A quantum Hall bilayer at total filling 2/5 of bilayer graphene's N = 2 Landau level, with Yukawa repulsion

Spin-polarized electrons, half in each of two infinite planes, are confined to bilayer graphene's N = 2 Landau level, at total filling ν = 2/5, with no tunnelling. Lengths are in magnetic lengths ℓ, and energies in e²/ℓ. The pair potential is v(r) = exp(−1.5r)/r, with transform v̂(k) = 2π/√(k² + 2.25). The level's form factor is F = 1 − (1/2)x + (1/16)x², with x = k². Between the layers it is v_o = v(√(r² + d²)), for separations d = 0.4, 1.5 and 4. We bound ε, the least interaction energy per particle less the uniform mean field, in this projected model.

Bounds are rounded outwards: lower ones and their terms down, and upper ones (the trial states' energies) up. Gaps and percentages come from the printed numbers.

A particle has on average aₘ ≥ 0 partners of relative angular momentum m in its own layer, and bₘ ≥ 0 in the other. The guiding centres Rⱼ have three nonnegative structure factors s = ⟨|Σⱼσⱼ exp(ik·Rⱼ)|²⟩/N, averaged over angles. In s₊, σ = 1 and the mean density's peak is removed; in s₋, σ = ±1 by layer; and in sₓ, σ flips the layer. With [f] = ∫s f exp(−x/2) dx, x = k² and Laguerre's Lₘ(x),

aₘ = 2/5 − 2(−1)ᵐ + ([Lₘ]₊ + [Lₘ]₋)/2, bₘ = 2/5 + ([Lₘ]₊ − [Lₘ]₋)/2, [Lₘ]ₓ = (−1)ᵐ(2 − bₘ).

The last relation holds because swapping a pair's labels is, by the statistics, swapping its positions. Likewise aₘ = 0 for even m. With U_± = F²(v̂ ± v̂_o)/(8π), ε = ε₀ + ([U₊]₊ + [U₋]₋)/2, where ε₀ = −½∫(U₊ + U₋) exp(−x/2) dx = −0.11576, rounded down. Since s ≥ 0, any W ≤ U has [W] ≤ [U], and any Y ≥ 0 has [Y] ≥ 0. A certificate is a W whose moment the constraints bound from below. Interval arithmetic proves each inequality for all x > 0.

d = 0.4.
W₊ = 0.0523L₀ + 0.02745L₁ + 0.0185L₂ + 0.00145L₃ + 0.00725L₄ + 0.0008L₅ = 0.10775 − 0.1018x + 0.07435x²/2 − 0.03845x³/6 + 0.01125x⁴/24 − 0.0008x⁵/120 ≤ U₊
W₋ = 0.0332L₀ + 0.01835L₁ + 0.0126L₂ + 0.00145L₃ + 0.00525L₄ + 0.0005L₅ = 0.07135 − 0.0714x + 0.05345x²/2 − 0.02745x³/6 + 0.00775x⁴/24 − 0.0005x⁵/120 ≤ U₋
Y = 0.0001L₀ ≥ 0

x | 0.5 | 1.3 | 2.6 | 3.2 | 6.2 | 6.4 | 8.8 | 13.2
U₊ | 0.1339 | 0.0405 | 0.0024 | 0.0002 | 0.0103 | 0.0144 | 0.1972 | 2.149
W₊ | 0.0654 | 0.0255 | 0.0024 | −0.0004 | 0.0099 | 0.0139 | 0.1829 | 2.062
U₋ | 0.0428 | 0.0146 | 0.0010 | 0.0001 | 0.0054 | 0.0076 | 0.1147 | 1.410
W₋ | 0.0418 | 0.0146 | 0.0002 | −0.0009 | 0.0046 | 0.0068 | 0.1115 | 1.397
Y | 0.0001 | 0.0001 | 0.0001 | 0.0001 | 0.0001 | 0.0001 | 0.0001 | 0.0001

So [W₊]₊ + [W₋]₋ − [Y]ₓ = 0.158 − 0.2155ν + 0.0192b₀ + 0.0458a₁ + 0.0091b₁ + 0.0059b₂ + 0.0029a₃ + 0.002b₄ + 0.0013a₅ + 0.0003b₅, and ε ≥ −0.11576 + 0.03590 = −0.07986.

d = 1.5.
W₊ = 0.06035L₀ + 0.03325L₁ + 0.02125L₂ + 0.0043L₃ + 0.0076L₄ + 0.00115L₅ = 0.1279 − 0.1248x + 0.09125x²/2 − 0.0462x³/6 + 0.01335x⁴/24 − 0.00115x⁵/120 ≤ U₊
W₋ = 0.05865L₀ + 0.03295L₁ + 0.02125L₂ + 0.0043L₃ + 0.0076L₄ + 0.00115L₅ = 0.1259 − 0.1245x + 0.09125x²/2 − 0.0462x³/6 + 0.01335x⁴/24 − 0.00115x⁵/120 ≤ U₋
Y = 0.0001L₀ ≥ 0

x | 0.5 | 1 | 1.4 | 1.9 | 2.7 | 4 | 5.6 | 6
U₊ | 0.09572 | 0.04681 | 0.02469 | 0.00976 | 0.00130 | 0 | 0.00232 | 0.00551
W₊ | 0.07598 | 0.04157 | 0.02356 | 0.00968 | 0.00017 | −0.00151 | 0.00184 | 0.00478
U₋ | 0.08102 | 0.04094 | 0.02203 | 0.00888 | 0.00121 | 0 | 0.00225 | 0.00537
W₋ | 0.07413 | 0.03987 | 0.02198 | 0.00825 | −0.00102 | −0.00231 | 0.00152 | 0.00458
Y | 0.00010 | 0.00010 | 0.00010 | 0.00010 | 0.00010 | 0.00010 | 0.00010 | 0.00010

So [W₊]₊ + [W₋]₋ − [Y]ₓ = 0.199 − 0.2558ν + 0.0018b₀ + 0.0662a₁ + 0.0003b₁ + 0.0086a₃ + 0.0023a₅, and ε ≥ −0.11576 + 0.04834 = −0.06742.

d = 4.
W₊ = 0.0615L₀ + 0.0345L₁ + 0.022L₂ + 0.005L₃ + 0.008L₄ + 0.0015L₅ = 0.1325 − 0.133x + 0.1x²/2 − 0.052x³/6 + 0.0155x⁴/24 − 0.0015x⁵/120 ≤ U₊
W₋ = W₊ ≤ U₋

x | 0.5 | 1 | 1.5 | 2.5 | 4 | 5.6 | 5.7 | 9.4
U₊ | 0.08849 | 0.04391 | 0.01971 | 0.00227 | 0 | 0.00228 | 0.00289 | 0.2433
W₊ | 0.07746 | 0.04147 | 0.01942 | 0.00109 | −0.00163 | −2×10⁻⁶ | 0.00042 | 0.2269
U₋ | 0.08825 | 0.04385 | 0.01969 | 0.00227 | 0 | 0.00228 | 0.00289 | 0.2433

So [W₊]₊ + [W₋]₋ = 0.202 − 0.265ν + 0.069a₁ + 0.01a₃ + 0.003a₅, and ε ≥ −0.11576 + 0.04800 = −0.06776.

Upper bounds come from Hartree–Fock states. In a coherent one every electron is in the layers' even superposition, and in a staggered one each layer has its own shifted copy of the pattern. Seven crystals that converged poorly are left out.

State | d = 0.4 | d = 1.5 | d = 4
coherent uniform occupation | −0.0335 | −0.0247 | −0.0231
coherent stripes | −0.0568 (period 4) | −0.0413 (period 4) | −0.0384 (period 3.9)
coherent triangular Wigner crystal | −0.0616 | −0.0449 | −0.0417
coherent triangular crystal of 2-particle bubbles | −0.0533 | −0.0385 | −0.0356
coherent triangular crystal of 3-particle bubbles | −0.0428 | – | –
staggered stripes | −0.0544 (period 5.8) | −0.0516 (period 4.7) | −0.0514 (period 4.6)
staggered triangular Wigner crystal | −0.0637 | −0.0613 | −0.0609
staggered square Wigner crystal | −0.0660 | −0.0606 | −0.0598
staggered square crystal of 2-particle bubbles | −0.0447 | – | –

Optimized lower bounds follow, first from the pair constraints up to a given m, and last with one group of them left out.

Constraints | d = 0.4 | d = 1.5 | d = 4 | Time
s ≥ 0 alone | −0.1158 | −0.1158 | −0.1158 | –
m ≤ 1 | −0.1130 | −0.1122 | −0.1122 | 0.09 s
m ≤ 3 | −0.0966 | −0.0901 | −0.0896 | 0.3 s
m ≤ 5 | −0.0794 | −0.0670 | −0.0662 | 0.3 s
m ≤ 7 | −0.0794 | −0.0663 | −0.0653 | 0.4 s
m ≤ 11 | −0.0792 | −0.0662 | −0.0652 | 0.6 s
m ≤ 15 | −0.0790 | −0.0662 | −0.0652 | 1 s
m ≤ 19 | −0.0790 | −0.0661 | −0.0651 | 1.4 s
m ≤ 19 without the statistics' zeros | −0.0790 | −0.0662 | −0.0652 | –
m ≤ 18 without aₘ ≥ 0 | −0.1125 | −0.1123 | −0.1123 | –
m ≤ 19 without bₘ ≥ 0 | −0.0820 | −0.0665 | −0.0651 | –
m ≤ 19 without sₓ ≥ 0 | −0.0790 | −0.0661 | −0.0651 | –

With gaps relative to the best trial energy:
At d = 0.4, −0.0790 ≤ ε ≤ −0.0660 (20%).
At d = 1.5, −0.0661 ≤ ε ≤ −0.0613 (7.8%).
At d = 4, −0.0651 ≤ ε ≤ −0.0609 (6.9%).

The first amplitudes at the relaxations' optima are uncertified, and 0 means under 0.0005.

m | 0 | 1 | 2 | 3 | 4 | 5 | 6 | 7
pseudopotential Vₘ in a layer | 0.144 | 0.0829 | 0.0552 | 0.0174 | 0.0216 | 0.00651 | 0.00281 | 0.00137
d = 0.4, Vₘ across | 0.0750 | 0.0451 | 0.0287 | 0.0136 | 0.0103 | 0.00501 | 0.00243 | 0.00124
d = 0.4, aₘ | 0 | 0 | 0 | 0 | 0 | 0 | 0 | 3.74
d = 0.4, bₘ | 0 | 0 | 0 | 2.83 | 0 | 0.69 | 0.67 | 0
d = 1.5, Vₘ across | 0.0127 | 0.00821 | 0.00532 | 0.00332 | 0.00212 | 0.00133 | 0.000815 | 0.000497
d = 1.5, aₘ | 0 | 0 | 0 | 0 | 0 | 0 | 0 | 1.46
d = 1.5, bₘ | 0 | 0 | 0 | 3.38 | 0 | 0 | 0.05 | 0.08
d = 4, Vₘ across | 0.000233 | 0.000168 | 0.000120 | 0.0000863 | 0.0000618 | 0.0000442 | 0.0000316 | 0.0000226
d = 4, aₘ | 0 | 0 | 0 | 0 | 0 | 0 | 0 | 0.83
d = 4, bₘ | 0 | 0 | 1.25 | 1.73 | 0 | 0 | 0 | 0